Bound states of a network with nine attractive vertices and three leads

The wires are AC, AD, BC, BM, DE, EF, FH, GH, HN, IJ, JK, KN, LM of length 1; AB, DG, GI, KL of length 2. Half-infinite leads start at A, C and N. A continuous ψ has the energy ∫ψ′² + Σαψ(vertex)², with α = −2 at A, D, E, F, H, I, J, L and M; α = 0 at B, C, G, K and N. Count the levels λ = −κ² below the continuum, and bound them.

Bounds on λ and κ are rounded outwards (lower ones down, upper ones up), and for the supersolution κ coth κℓ is rounded down and κ/sinh κℓ up. Percentages and factors come from the printed bounds, and are rounded up.

For given vertex values, named after the vertices, the least energy is approached with ψ linear on the wires and nearly constant on the leads:

A²/2 + 5B²/2 + 2C² + D²/2 + 2G² + H² − I²/2 + 5K²/2 − L²/2 + 2N² − AB − 2AC − 2AD − 2BC − 2BM − 2DE − DG − 2EF − 2FH − 2GH − GI − 2HN − 2IJ − 2JK − KL − 2KN − 2LM
= 2(C − A/2 − B/2)² + 2(B − A/2 − M/2)² − (1/2)(A + 2D + M)² − (1/2)(I + G + 2J)² + 2(J + G/2 − K/2)² − (1/2)(L + K + 2M)² + 2(M + D/2 + K/2)² + 2(N − H/2 − K/2)² + 2(D − E/2 − G/4 − K/4)² − (1/2)(E + 2F + G/2 + K/2)² + 2(F + G/4 − H/2 + K/4)² + (15/8)(G − 2H/5 + K/5)² − (3/10)(H + K/3)² + (4/3)K².

With five negative squares, there are exactly five negative levels.

Cutting every wire at its midpoint lowers all levels, and forcing ψ = 0 at a vertex's neighbours raises the lowest. Either way, each attractive vertex is left at the centre of a star, whose κ solves one equation.

vertex | cut star | pinned star
A | κ[1 + 2 tanh(κ/2) + tanh(κ)] = 2, κ ≤ 0.818 | unbound: Σ1/ℓ = 5/2 ≥ 2
D | κ[2 tanh(κ/2) + tanh(κ)] = 2, κ ≤ 1.107 | unbound: Σ1/ℓ = 5/2 ≥ 2
E, F, J, M | κ[2 tanh(κ/2)] = 2, κ ≤ 1.544 | unbound: Σ1/ℓ = 2 ≥ 2
H | κ[3 tanh(κ/2)] = 2, κ ≤ 1.223 | unbound: Σ1/ℓ = 3 ≥ 2
I, L | κ[tanh(κ/2) + tanh(κ)] = 2, κ ≤ 1.362 | κ[coth(κ) + coth(2κ)] = 2, κ ≥ 0.742

So −2.39 ≤ λ₁ ≤ −0.550.

For given vertex values, the least energy plus κ²∫ψ² is a quadratic form. Its matrix Q has the diagonal α + κ×(leads) + Σκ coth κℓ and the off-diagonals −κ/sinh κℓ. At κ = 1.32, (κ coth κℓ, κ/sinh κℓ) is (1.522, 0.760) for ℓ = 1; (1.333, 0.190) for ℓ = 2. Rounded down and applied to (2, 1, 1, 8, 22, 22, 3, 8, 6, 6, 2, 4, 4, 2), Q gives

A: 3.697×2 − 0.190×1 − 0.760×(1 + 8) = 0.364
B: 4.377×1 − 0.190×2 − 0.760×(1 + 4) = 0.197
C: 4.364×1 − 0.760×(2 + 1) = 2.084
D: 2.377×8 − 0.760×(2 + 22) − 0.190×3 = 0.206
E: 1.044×22 − 0.760×(8 + 22) = 0.168
F: 1.044×22 − 0.760×(22 + 8) = 0.168
G: 4.188×3 − 0.190×(8 + 6) − 0.760×8 = 3.824
H: 2.566×8 − 0.760×(22 + 3 + 2) = 0.008
I: 0.855×6 − 0.190×3 − 0.760×6 = 0
J: 1.044×6 − 0.760×(6 + 2) = 0.184
K: 4.377×2 − 0.760×(6 + 2) − 0.190×4 = 1.914
L: 0.855×4 − 0.190×2 − 0.760×4 = 0
M: 1.044×4 − 0.760×(1 + 4) = 0.376
N: 4.364×2 − 0.760×(8 + 2) = 1.128

Such a positive vector with no negative row (a supersolution) makes Q positive semidefinite, so λ₁ ≥ −1.7424. In general Q has one negative pivot for each level below −κ². Take the pivots from A to N.

At κ = 1.31 they are 3.67, 4.35, 4.03, 2.19, 0.766, 0.273, 4.12, 0.196, 0.821, 0.323, 2.56, 0.825, 0.186, 0.648, and at 1.309 the negative one is N's −0.28, so −1.7161 ≤ λ₁ ≤ −1.7134.
At κ = 1.269 they are 3.53, 4.25, 3.91, 2.08, 0.685, 0.097, 3.95, −4.23, 0.763, 0.187, 1.04, 0.733, 0.0085, 1.70, and at 1.268 the negative ones are H's −4.6 and N's −15, so −1.6104 ≤ λ₂ ≤ −1.6078.
At κ = 1.25 they are 3.46, 4.20, 3.86, 2.03, 0.647, 0.0061, 2.46, −168, 0.730, 0.113, −1.15, 0.778, 0.012, 3.04, and at 1.249 the negative ones are G's −5.0, K's −1.4 and N's −0.63, so −1.5625 ≤ λ₃ ≤ −1.5600.
At κ = 0.684 they are 1.77, 3.00, 2.08, 0.433, −1.68, 0.814, 2.53, 0.328, −0.137, 6.58, 2.95, −0.117, 7.20, 0.034, and at 0.683 the negative ones are E's −1.7, I's −0.14, L's −0.12 and N's −0.046, so −0.4679 ≤ λ₄ ≤ −0.4664.
At κ = 0.187 they are 0.733, 2.22, −0.373, 8.09, −0.099, 10.0, 2.03, 0.506, −0.683, 1.47, 1.87, −0.593, 1.02, 0.0030, and at 0.186 the negative ones are C's −0.38, E's −0.10, I's −0.68, L's −0.59 and N's −0.0082, so −0.03497 ≤ λ₅ ≤ −0.03459.

Against those upper bounds, κ² of the deepest cut stars overstates the binding energies by at most 40%, 49%, 53%, a factor of 5.2 and a factor of 54, and the supersolution, with κ set just above the numerical ground state's, overstates the first by at most 1.7%.

With R the inverse of the zero-energy form's matrix, changing one α by −1/Rᵥᵥ makes that form singular, and a level passes through zero.

vertex | α | Rᵥᵥ | the count becomes
A | −2 | −3/2 | 4 for α ≥ −4/3
B | 0 | 1/12 | 6 for α < −12
C | 0 | −17/48 | 4 for α ≥ 48/17 ≈ 2.82
D | −2 | 1/12 | 6 for α < −14
E | −2 | −13/4 | 4 for α ≥ −22/13 ≈ −1.69
F | −2 | 1/12 | 6 for α < −14
G | 0 | 1/12 | 6 for α < −12
H | −2 | −13/4 | 4 for α ≥ −22/13 ≈ −1.69
I | −2 | 3/4 | 6 for α < −10/3
J | −2 | 5/6 | 6 for α < −16/5
K | 0 | 3/4 | 6 for α < −4/3
L | −2 | 1/12 | 6 for α < −14
M | −2 | 5/6 | 6 for α < −16/5
N | 0 | −1/4 | 4 for α ≥ 4